Band minimum with Raman-type spin–orbit coupling, in a square lattice with plane group p4gm

A spin-½ particle in the infinite plane has H = p² + 0.3 p₁σy + 0.05 σz + V, where p₁ and p₂ are the components of −i∇ along ∇x and across it (on the side of ∇y), and

V = −1.5 C₁ − 1.5 C₂
C₁ = cos 2x + cos 2y
C₂ = sin 4x sin y − sin x sin 4y

Lengths are in units of a/2π and energies of (2πħ/a)²/2m, for a square of side a. Reciprocal vectors G = (h, j) have integer entries, and |G|² = h² + j². Bound its least energy E₁ over all Bloch vectors.

Bounds are rounded outwards (lower ones down, upper ones up), and squared distances are rounded up. Percentages come from the printed numbers.

Term by term V ≥ −(1.5×2 + 1.5×2) = −6, and subdividing the cell proves V ≥ v = −3.32. First bound E₀, the least energy of p² + V, whose eigenfunction is positive and so fully symmetric.

function | t = p² | mean square
f₁ = 1 | 0 | 1
f₂ = cos 2x + cos 2y | 4 | 1
f₃ = sin 2x sin y − sin x sin 2y | 5 | 1/2
f₄ = cos 2x cos 2y | 8 | 1/4
f₅ = cos 4x + cos 4y | 16 | 1
f₆ = sin 4x sin y − sin x sin 4y | 17 | 1/2
f₇ = sin 4x sin 3y − sin 3x sin 4y | 25 | 1/2
f₈ = sin 6x sin y − sin x sin 6y | 37 | 1/2

C₁f₁ = f₂
C₂f₁ = f₆
Vf₁ = −1.5 f₂ − 1.5 f₆
C₁f₂ = f₁ + 2 f₄ + (1/2) f₅
C₂f₂ = (1/2) f₃ − (1/2) f₆ + (1/2) f₇ + (1/2) f₈
Vf₂ = −1.5 f₁ − 0.75 f₃ − 3 f₄ − 0.75 f₅ + 0.75 f₆ − 0.75 f₇ − 0.75 f₈

Orthogonal to f₁ and f₂, p² + V ≥ t + v ≥ 2 − 3.32 = −1.32. So E = −1.321 is a lower bound if the Schur complement of p² + V − E on f₁ and f₂ is nonnegative. Each other function lowers that by at most the product of its couplings over t + v − E, which leaves [[a, b], [b, c]], with
a = 1.321 − 1.125/15.001 ≥ 1.246
c = 5.321 − 0.28125/3.001 − 2.25/6.001 − 0.5625/14.001 − 0.28125/15.001 − 0.28125/23.001 − 0.28125/35.001 ≥ 4.7731
|b| = |−1.5 + 0.5625/15.001| ≤ 1.4626
As a > 0 and ac ≥ b², E₀ ≥ −1.321. From above, f₁ + u f₂ has energy (−3 u + 4 u²)/(1 + u²), and u = 0.33 gives E₀ ≤ −0.499. More functions give −0.57660 ≤ E₀ ≤ −0.57659.

Without V the least energy is min [p² − √(0.09 p² + 0.0025)] = −0.05, so E₁ ≥ −3.3700. Multiplying the minimizing spinor plane wave by that eigenfunction gives E₁ ≤ E₀ − 0.05 ≤ −0.6265. Completing squares, H = (p₁ + 0.15σy)² + p₂² − 0.0225 + 0.05σz + V. A gauge field, even a matrix one, can't bring the kinetic energy below that of the spinor's modulus, so this diamagnetic inequality gives E₁ ≥ E₀ − 0.0225 − 0.05 ≥ −0.6491. Or give a share s of p² to the spin terms and the rest to V, and add the two parts' least energies. These rows include the best of s = 0.1, 0.2, …, 0.9:

s | spin part ≥ | lattice part ≥ | E₁ ≥
0.2 | −0.1181 | −0.6977 | −0.8158
0.4 | −0.0674 | −0.8767 | −0.9441

V's symmetries that keep the two axes, with the spin turned to match and time reversed for each reflection, leave 1/4 of the zone, a quadrilateral with corners Γ = (0, 0), X = (1/2, 0), X′ = (0, 1/2) and M = (1/2, 1/2). Keep 354 spinor waves, and use H ≥ p² − 0.3 |p| − 3.37 on the rest, with |p| ≥ |G| − max |k|, in a Schur complement at energy 0.5, to get a lower matrix. Cut the domain into cells, and let μ be the lower matrix's least eigenvalue at k, which is at most the lowest band there. For any point c, μ − |k − c|² is concave in k, so its least value at the corners bounds the whole cell. With rounded entries, eight triangles give E₁ ≥ −0.6388:

corners | μ there | c | squared distance to c | least difference
Γ, (0, 1/4), (1/4, 1/4) | −0.6316, −0.5837, −0.5624 | (0.06, 0.06) | 0.0072, 0.0397, 0.0722 | −0.6388
Γ, (1/8, 0), (1/8, 1/8) | −0.6316, −0.6275, −0.6154 | (0.05, 0.01) | 0.0026, 0.0058, 0.0189 | −0.6343
(0, 1/4), X′, (1/4, 1/4) | −0.5837, −0.4493, −0.5624 | (0.08, 0.25) | 0.0064, 0.0689, 0.0289 | −0.5913
(1/8, 0), (1/4, 0), (1/8, 1/8) | −0.6275, −0.6103, −0.6154 | (0.12, 0.01) | 0.0002, 0.0170, 0.0133 | −0.6287
(1/8, 1/8), (1/4, 0), (1/4, 1/4) | −0.6154, −0.6103, −0.5624 | (0.18, 0.07) | 0.0061, 0.0098, 0.0373 | −0.6215
(1/4, 0), X, (1/4, 1/4) | −0.6103, −0.5183, −0.5624 | (0.25, 0.03) | 0.0009, 0.0634, 0.0484 | −0.6112
(1/4, 1/4), X′, M | −0.5624, −0.4493, −0.3375 | (0.24, 0.26) | 0.0002, 0.1152, 0.1252 | −0.5645
(1/4, 1/4), X, M | −0.5624, −0.5183, −0.3375 | (0.33, 0.17) | 0.0128, 0.0578, 0.1378 | −0.5761

Ritz's value at Γ gives E₁ ≤ −0.631543. The slack is the distance to the best upper bound, as a share of E₀ − E₁ ≈ 0.0550. Now bisect the worst cell repeatedly, each half keeping its parent's bound if that is better. Here the corner values and distances aren't rounded.

method | E₁ ≥ | slack | time
diamagnetic | −0.6491 | 32% | –
sharing, s = 0.2 | −0.8158 | 335% | –
two triangles | −0.6551 | 43% | 0.5 s
eight triangles | −0.6378 | 11% | 2.8 s
30 triangles | −0.631567 | 0.044% | 9.5 s

So −0.631567 ≤ E₁ ≤ −0.631543. The spin terms gain between 1.09 and 1.10 times what they do without V. At other couplings:

spin–orbit terms times | E₀ − E₁ | without V | a near-best k
0.5 | [0.0512, 0.0513] | 0.0500 | (0, 0)
1 | [0.0549, 0.0550] | 0.0500 | (0, 0)
1.5 | [0.0668, 0.0669] | 0.0630 | (0.18, 0)